Error bounds on the spatial extent of trans-diphosphene

trans-Diphosphene, HPPH, is a chain H–P–P–H with dihedral angle τ (0° is cis), with its middle bond along z, lying in the yz plane when planar. It has P–H = 1.44 Å, P–P = 2.04 Å, ∠HPP = 94° and τ = 180°. Ĥ is the Coulomb Hamiltonian of 10 electrons (22 more are frozen) in 9 orbitals: 5bu² 6bu² 6ag² 7ag² 2au² of Hartree–Fock (RHF) in cc-pVDZ, and the 4 virtual combinations closest to the STO-3G space. Its rounded integrals define a finite-basis problem, not the continuum one. Energies are in mEh, with totals counted from E(RHF) = −682.612 Eh. The Fock levels are 5bu −715 (68% on P), 6bu −489 (82% on P), 6ag −477 (59% on P), 7ag −366 (92% on P), 2au −352 (100% on P), 2bg 105 (100% on P), 7bu 342 (81% on P), 8ag 433 (61% on P) and 8bu 442 (69% on P). Percentages are uncertified weights of orbitals on sets of like atoms and, below, of vectors in excitations i → a of the RHF determinant (only the largest are listed).

ψ is the lowest of 1402 ¹Ag states (in C₂h), and A is the spatial extent, Σr² over the 10 active electrons, about the centre of nuclear charge (in a₀²). Operators are projected on these states. Enclose ⟨A⟩ in ψ from the means E, a and standard deviations σ, Δ of Ĥ, A in trial states φ: Ritz vectors in the Hartree–Fock determinant's Krylov spaces. A sharp floor under the second level may be used. Bounds are rounded outwards. Widths are taken from the printed bounds; other table entries, intermediate steps and diagnostics use unrounded values.

As an exception, ratios quoted in the text come from the printed numbers. Bounds on sin θ and the margin after ± are rounded up, and the worst-case cos θ down.

The one-electron matrix of A has the rounded eigenvalues 4.37, 7.43, 8.14, 8.19, 8.93, 10.9, 12.73, 14.62, 14.71. Filling the unrounded ones from either end with 5 pairs gives A₋ = 74.1 ≤ A ≤ A₊ = 123.8. Shell by shell, RHF gives 2×10.846 (5bu) + 2×10.577 (6bu) + 2×10.557 (6ag) + 2×12.473 (7ag) + 2×8.934 (2au) ≈ 106.77. The determinant's Δ² = 2×3.86² (5bu → 8bu) + 2×3.10² (6bu → 7bu) + 2×2.29² (6ag → 8ag) + 2×1.83² (7ag → 8ag) + 2×1.03² (6bu → 8bu) + 2×0.784² (5bu → 7bu) ≈ 8.3², and its σ² = 281² is 13% 2au² → 2bg², 8.2% 6ag 2au → 2bg 7bu and 6.8% 7ag 2au → 2bg 7bu. The second ¹Ag level (85% 7ag² → 2bg²), rounded down, is β = 338. A verified Cholesky factorization of Ĥ − β plus a rank-one term proves that only ψ lies below it (this step needs the whole matrix, and is not timed below).

Write ψ = φ cos θ + χ sin θ, with χ ⊥ φ. Any admixture of levels above β adds to the spread of φ's energy, so (Temple, Eckart) tan θ ≤ σ/(β − E), which for Krylov 2 is 110.8/(338 + 64.1): at worst, sin θ = 0.2657 and cos θ = 0.9640. If B ⪰ 0 has mean b in φ, Cauchy–Schwarz gives ⟨B⟩ ≥ ⟨ψ|B|φ⟩²/b ≥ (b cos θ − Δ sin θ)²/b for a positive bracket (Weinhold). Here a = 106.64 and Δ = 7.671. For B = A − 74.1 the bracket is 32.54×0.9640 − 7.671×0.2657 = 29.33, so ⟨A⟩ ≥ 74.1 + 29.33²/32.54 ≈ 100.5. For B = 123.8 − A the bracket is 17.16×0.9640 − 7.671×0.2657 = 14.50, so ⟨A⟩ ≤ 123.8 − 14.50²/17.16 ≈ 111.6. Without Δ, the bound a ± (A₊ − A₋) sin θ = 106.64 ± 13.3 is 2.4 times as wide.

The same steps for each trial state, with the milliseconds taken to find it, give:
φ | dimension | ms | E | σ | a | Δ | sin θ ≤ | lower | upper
RHF | 1 | <0.1 | 0.0 | 281 | 106.77 | 8.35 | 0.640 | 86.0 | 120.3
Krylov 2 | 2 | 4 | −64.1 | 111 | 106.64 | 7.67 | 0.266 | 100.5 | 111.6
Krylov 4 | 4 | 8 | −72.8 | 36.1 | 106.44 | 7.68 | 0.0875 | 104.8 | 107.9
Krylov 6 | 6 | 13 | −73.7 | 14.1 | 106.40 | 7.72 | 0.0343 | 105.8 | 107.0
Krylov 8 | 8 | 17 | −73.8 | 3.78 | 106.42 | 7.71 | 0.00918 | 106.27 | 106.56
Krylov 12 | 12 | 25 | −73.9 | 0.307 | 106.427 | 7.71 | 0.000745 | 106.415 | 106.439
Krylov 16 | 16 | 33 | −73.9 | 0.0244 | 106.4265 | 7.71 | 5.92×10⁻⁵ | 106.4255 | 106.4275

The RHF value, 106.77171, is first excluded by Krylov 8, and Krylov 16 proves that correlation in this space lowers ⟨A⟩ by 0.3442 to 0.3463 a₀². The width at Krylov 16 is 0.58% of 0.345, the distance from RHF's 106.772 to the uncertified true 106.427.

Diagonalization (uncertified) gives E₀ = −73.86 and ⟨A⟩ = 106.42654, and locates the slack. For some of the trial states, the table compares the bound on sin θ that an exact E₀ would allow with the true value, and then shows what the error χ is made of and how much it changes ⟨A⟩:
φ | E − E₀ | Eckart's √((E − E₀)/(β − E₀)) | true sin θ | χ | unsigned cosine of χ and (A − a)φ | linear term, sin 2θ ⟨χ, Aφ⟩ | ⟨A⟩ − a
Krylov 2 | 9.8 | 0.16 | 0.11 | 75% doubles | 0.10 | −0.18 | −0.21
Krylov 4 | 1.1 | 0.051 | 0.041 | 85% doubles | 0.014 | −0.0087 | −0.012
Krylov 6 | 0.12 | 0.018 | 0.012 | 80% doubles | 0.16 | 0.031 | 0.030
Krylov 8 | 0.0085 | 0.0046 | 0.0030 | 60% doubles | 0.22 | 0.010 | 0.0099
Krylov 12 | 6.6×10⁻⁵ | 0.00041 | 0.00029 | 48% singles | 0.083 | −0.00037 | −0.00037

At Krylov 4, the bound on sin θ is 2.1 times the truth: it allows for an error only 412 above E₀, while the root-mean-square excitation is 882. For Krylov 4, (A − a)φ is 93% singles and χ mainly doubles, and taking the two as parallel overstates the linear term 71-fold.

With Krylov 16's sin θ ≤ 5.92×10⁻⁵, other observables are bounded too:
observable | range | RHF | a | Δ | lower | upper
inverse-distance sum at P, Σ1/r over the active electrons, with r measured from the P nucleus, averaged over the 2 such atoms (in a₀⁻¹) | [3.65, 4.93] | 4.0028 | 4.016678 | 0.194 | 4.016655 | 4.016702
number of promoted electrons, the total occupation of the orbitals that RHF leaves empty | [0, 8] | 0 | 0.15384 | 0.548 | 0.15377 | 0.15391

Varying P–P, with new orbitals, Krylov 16 gives:
P–P | β − E | σ | sin θ ≤ | range | a | Δ | lower | upper
1.80 Å | 463 | 0.0174 | 3.76×10⁻⁵ | [66.6, 114.5] | 98.3415 | 7.18 | 98.3409 | 98.3421
2.04 Å | 412 | 0.0244 | 5.92×10⁻⁵ | [74.1, 123.8] | 106.4265 | 7.71 | 106.4255 | 106.4275
2.40 Å | 311 | 0.111 | 0.000357 | [86.9, 139.3] | 119.400 | 8.56 | 119.394 | 119.407
2.80 Å | 218 | 0.414 | 0.00191 | [102.9, 159.6] | 136.109 | 9.53 | 136.073 | 136.146
3.30 Å | 151 | 1.43 | 0.00951 | [125.7, 189.6] | 161.42 | 10.7 | 161.21 | 161.63

So ⟨A⟩ rises at each step from 1.80 Å to 3.30 Å.